Low levels of a rounded cone, bounded by tangent power laws

In the continuum in three dimensions, H = −∇² + V(r) (ħ = 1, mass ½), with V(r) = 25√(1 + r²). A level (n,ℓ) has n radial nodes and angular momentum ℓ. Bound (0,0), (0,1), (1,0), (0,2), (0,3), (1,2), (2,1), (1,3) and (3,0), with errors relative to each level's kinetic energy.

Bounds are rounded outwards (lower ones down, upper ones up). Errors and gaps come from the printed numbers.

Here V′ = 25r/√(1 + r²) is positive, and V″ = 25/(1 + r²)^(3/2). If V is a convex function of h(r), each tangent c + a h lies below V and bounds every level from below, by min–max. Concavity gives upper bounds. Any contact radius t is valid. The tables round the best t, and give the tangent's a and c, the level in the potential a h, and the bound that results. Errors are measured from the middle of the node count's intervals, in the last table.

For h = −1/r, rV″ + 2V′ = 25r(3 + 2r²)/(1 + r²)^(3/2) is positive, so V is convex in h. Then a = 25t³/√(1 + t²) and c = 25(1 + 2t²)/√(1 + t²). The Coulomb levels give E ≥ c − 0.25a²/N², with N = n + ℓ + 1. This is best where t³V′ = 25t⁴/√(1 + t²) equals 2N².
level | N | t | a | c | level of a h | lower | error
(0,0) | 1 | 0.55 | 3.6445 | 35.158 | −3.321 | 31.83 | 65%
(0,1) | 2 | 0.8 | 9.995 | 44.510 | −6.244 | 38.26 | 37%
(1,0) | 2 | 0.8 | 9.995 | 44.510 | −6.244 | 38.26 | 86%
(0,2) | 3 | 1.01 | 18.1225 | 53.476 | −9.123 | 44.35 | 26%
(0,3) | 4 | 1.19 | 27.10 | 61.64 | −11.48 | 50.1 | 20%
(1,2) | 4 | 1.19 | 27.10 | 61.64 | −11.48 | 50.1 | 51%
(2,1) | 4 | 1.19 | 27.10 | 61.64 | −11.48 | 50.1 | 75%
(1,3) | 5 | 1.35 | 36.61 | 69.12 | −13.40 | 55.7 | 42%
(3,0) | 4 | 1.19 | 27.10 | 61.64 | −11.48 | 50.1 | 95%

For h = r², rV″ − V′ = −25r³/(1 + r²)^(3/2) is negative, so V is concave in h. Then a = 12.5/√(1 + t²) and c = 12.5(2 + t²)/√(1 + t²). The oscillator gives E ≤ c + M√a, with M = 4n + 2ℓ + 3. This is best where t³V′ = 25t⁴/√(1 + t²) equals 0.5M².
level | M | t | a | c | level of a h | upper | error
(0,0) | 3 | 0.68 | 10.337 | 25.453 | 9.645 | 35.10 | 5.1%
(0,1) | 5 | 0.91 | 9.2451 | 26.146 | 15.203 | 41.35 | 4.4%
(1,0) | 7 | 1.1 | 8.4084 | 26.991 | 20.298 | 47.29 | 8.0%
(0,2) | 7 | 1.1 | 8.4084 | 26.991 | 20.298 | 47.29 | 3.9%
(0,3) | 9 | 1.27 | 7.7330 | 27.939 | 25.027 | 52.97 | 3.5%
(1,2) | 11 | 1.43 | 7.163 | 28.98 | 29.44 | 58.5 | 8.5%
(2,1) | 13 | 1.59 | 6.655 | 30.13 | 33.54 | 63.7 | 11%
(1,3) | 13 | 1.59 | 6.655 | 30.13 | 33.54 | 63.7 | 7.7%
(3,0) | 15 | 1.73 | 6.256 | 31.23 | 37.52 | 68.8 | 12%

For h = r, V″ = 25/(1 + r²)^(3/2) is positive, so V is convex in h. Then a = 25t/√(1 + t²) and c = 25/√(1 + t²). By scaling, E ≥ c + ε a^(2/3), where ε is a node-count bound for −∇² + r.
level | ε | t | a | c | level of a h | lower | error
(0,0) | 2.3381 | 0.65 | 13.625 | 20.961 | 13.338 | 34.29 | 12%
(0,1) | 3.3612 | 0.88 | 16.5157 | 18.768 | 21.798 | 40.56 | 6.3%
(1,0) | 4.0879 | 1.04 | 18.021 | 17.328 | 28.099 | 45.42 | 11%
(0,2) | 4.2481 | 1.07 | 18.265 | 17.070 | 29.463 | 46.53 | 3.8%
(0,3) | 5.0509 | 1.25 | 19.522 | 15.617 | 36.620 | 52.23 | 2.5%
(1,2) | 5.6297 | 1.38 | 20.2437 | 14.669 | 41.816 | 56.48 | 5.9%
(2,1) | 6.2076 | 1.5 | 20.80 | 13.87 | 46.95 | 60.8 | 7.7%
(1,3) | 6.3321 | 1.53 | 20.927 | 13.678 | 48.086 | 61.76 | 4.4%
(3,0) | 6.7867 | 1.63 | 21.309 | 13.07 | 52.16 | 65.2 | 8.5%

A validated node count gives the true levels. They are shown with the gap between the best bounds above, the uncertified kinetic energy and mean radius, and the local power 1 + rV″/V′ there:
level | E between | envelope gap | ⟨T⟩ | ⟨r⟩ | power
(0,0) | 34.862 and 34.863 | 17% | 4.63 | 0.641 | 1.71
(0,1) | 41.022 and 41.023 | 11% | 7.37 | 0.875 | 1.57
(1,0) | 46.518 and 46.519 | 19% | 9.60 | 1.03 | 1.49
(0,2) | 46.902 and 46.903 | 7.7% | 9.89 | 1.07 | 1.47
(0,3) | 52.540 and 52.541 | 6.1% | 12.2 | 1.25 | 1.39
(1,2) | 57.306 and 57.307 | 14% | 14.0 | 1.37 | 1.35
(2,1) | 62.022 and 62.023 | 18% | 15.8 | 1.50 | 1.31
(1,3) | 62.463 and 62.464 | 12% | 16.1 | 1.53 | 1.30
(3,0) | 66.68 and 66.69 | 21% | 17.5 | 1.62 | 1.28

Of the eight steps between these levels in order of energy, the envelopes prove (0,0) < (0,1), (0,1) < (1,0), (0,2) < (0,3), (0,3) < (1,2), (1,2) < (2,1) and (1,3) < (3,0). Convexity in −1/r itself (Baumgartner–Grosse–Martin) puts (1,0) above (0,1), (1,2) above (0,3), (2,1) above (1,2) and (3,0) above (2,1), in fact by 5.5, 4.8, 4.7 and 4.7. Concavity in r² puts (1,0) below (0,2) and (2,1) below (1,3), in fact by 0.38 and 0.44.